E⊗e Jahn–Teller model with spin–orbit splitting and split frequencies: lowest level of a sector

A doublet (σz = ±1, σ₊ = σ₋† = |↑⟩⟨↓|) couples to the two circular components a and b of an untruncated vibration. In units of a's quantum,
H = a†a + 0.5b†b + 2.5σz + 0.6(aσ₊ + a†σ₋) + 0.6(b†σ₊ + bσ₋).
Enclose the lowest energy E among the states that H connects to |0,0,↓⟩ (no quanta in a, none in b).

Bounds are rounded outwards (lower ones down, upper ones up). Gaps, misses and percentage errors come from the printed numbers.

aσ₊ annihilates |0,0,↓⟩, and b†σ₊ and a†σ₋ alternately generate |0,0,↓⟩, |0,1,↑⟩, |1,1,↓⟩, |1,2,↑⟩, |2,2,↓⟩, …. In this chain d(n) = ⟨n|H|n⟩ and β(n) = ⟨n−1|H|n⟩², counting sites from 0.
|j,j,↓⟩: d(2j) = j + 0.5j − 2.5 = 1.5j − 2.5, β(2j) = 0.36j.
|j,j+1,↑⟩: d(2j+1) = j + 0.5(j+1) + 2.5 = 1.5j + 3, β(2j+1) = 0.36(j+1).
Thus d = −2.5, 3, −1, 4.5, 0.5, 6, 2, 7.5, … and β = 0, 0.36, 0.36, 0.72, 0.72, 1.08, 1.08, 1.44, ….

For any weight q > 0, a link can lower the energy by at most qψ(n)² + (β/q)ψ(n−1)², by a completed square. So H ≥ diag R, with R(n) = d(n) − q(n) − β(n+1)/q(n+1) and q(0) = 0. The weights q(2j) = 1.5j and q(2j+1) = 1.5(j+1) give
R(2j) = 1.5j − 2.5 − 1.5j − 0.24 = −2.74,
R(2j+1) = 1.5j + 3 − 1.5(j+1) − 0.24 = 1.26.
So R = −2.74, 1.26, −2.74, 1.26, −2.74, … and E ≥ R(0) = −2.74.

Now keep sites 0 to 3 exact. For the tail, q(2j) = 1.25j and q(2j+1) = 1.25(j+1) give
R(2j) = 1.5j − 2.5 − 1.25j − 0.288 = 0.25j − 2.788,
R(2j+1) = 1.5j + 3 − 1.25(j+1) − 0.288 = 0.25j + 1.462.
Beyond site 3, R(n) ≥ R(4) = −2.288 ≥ x = −2.5678, so there the pivots of H − x, eliminated inwards by p(n) = d(n) − x − β(n+1)/p(n+1), are at least q(n). From q(4) = 2.5, rounding down:
p(3): 7.0678 − 0.72/2.5 → 6.7798
p(2): 1.5678 − 0.72/6.7798 → 1.4616
p(1): 5.5678 − 0.36/1.4616 → 5.3214
p(0): 0.0678 − 0.36/5.3214 → 0.0001
All are positive, so E ≥ −2.5678. The state ψ = (200, −23, 9, −1) has Σψ² = 40611 and Σdψ² = −100000 + 1587 − 81 + 4.5 = −98489.5, and the links subtract 2(4600√0.36 + 207√0.36 + 9√0.72) ≥ 5783.6, so ⟨H⟩ ≤ (−98489.5 − 5783.6)/40611 ≤ −2.5676.

The coupling lowers the level by S = d(0) − E ≈ 0.0677. Each row is a separate certificate, whose pivots keep more digits than the worked ones.
last site kept | lower (pivots) | upper (chain cut there) | gap/S | time
1 | −2.5682 | −2.5646 | 0.053 | 8 ms
2 | −2.56810 | −2.56744 | 0.0097 | 3 ms
3 | −2.5676524 | −2.5676432 | 1.4e-4 | 4 ms
4 | −2.56765141 | −2.56765061 | 1.2e-5 | 4 ms
5 | −2.567650953 | −2.567650940 | 1.9e-7 | 5 ms

The bound −2.74 misses by 255% of S, of which 29% is ⟨R⟩ − R(0) and 71% the dropped squares. Uncertified, ⟨a†a⟩ ≈ 0.00215, ⟨b†b⟩ ≈ 0.0147 and ⟨σz⟩ ≈ −0.975.

Second-order perturbation theory about site 0 gives −2.5 − 0.36/5.5 ≈ −2.565455, which is too high by 3.2% of S. Fourth order adds (0.36/5.5²)(0.36/5.5 − 0.36/1.5) ≈ −0.002077, and the sum, −2.567532, is too high by 0.18% of S.

With the couplings scaled by λ, new round weights, and the miss and S taken from each row's upper bound:
λ | bound from the least R | E | its miss/S
0.25 | −2.51500 | [−2.50410, −2.50409] | 267%
0.5 | −2.5600 | [−2.5165, −2.5164] | 266%
1.5 | −3.040 | [−2.660, −2.659] | 240%
2 | −3.460 | [−2.805, −2.804] | 216%
3 | −4.660 | [−3.395, −3.394] | 142%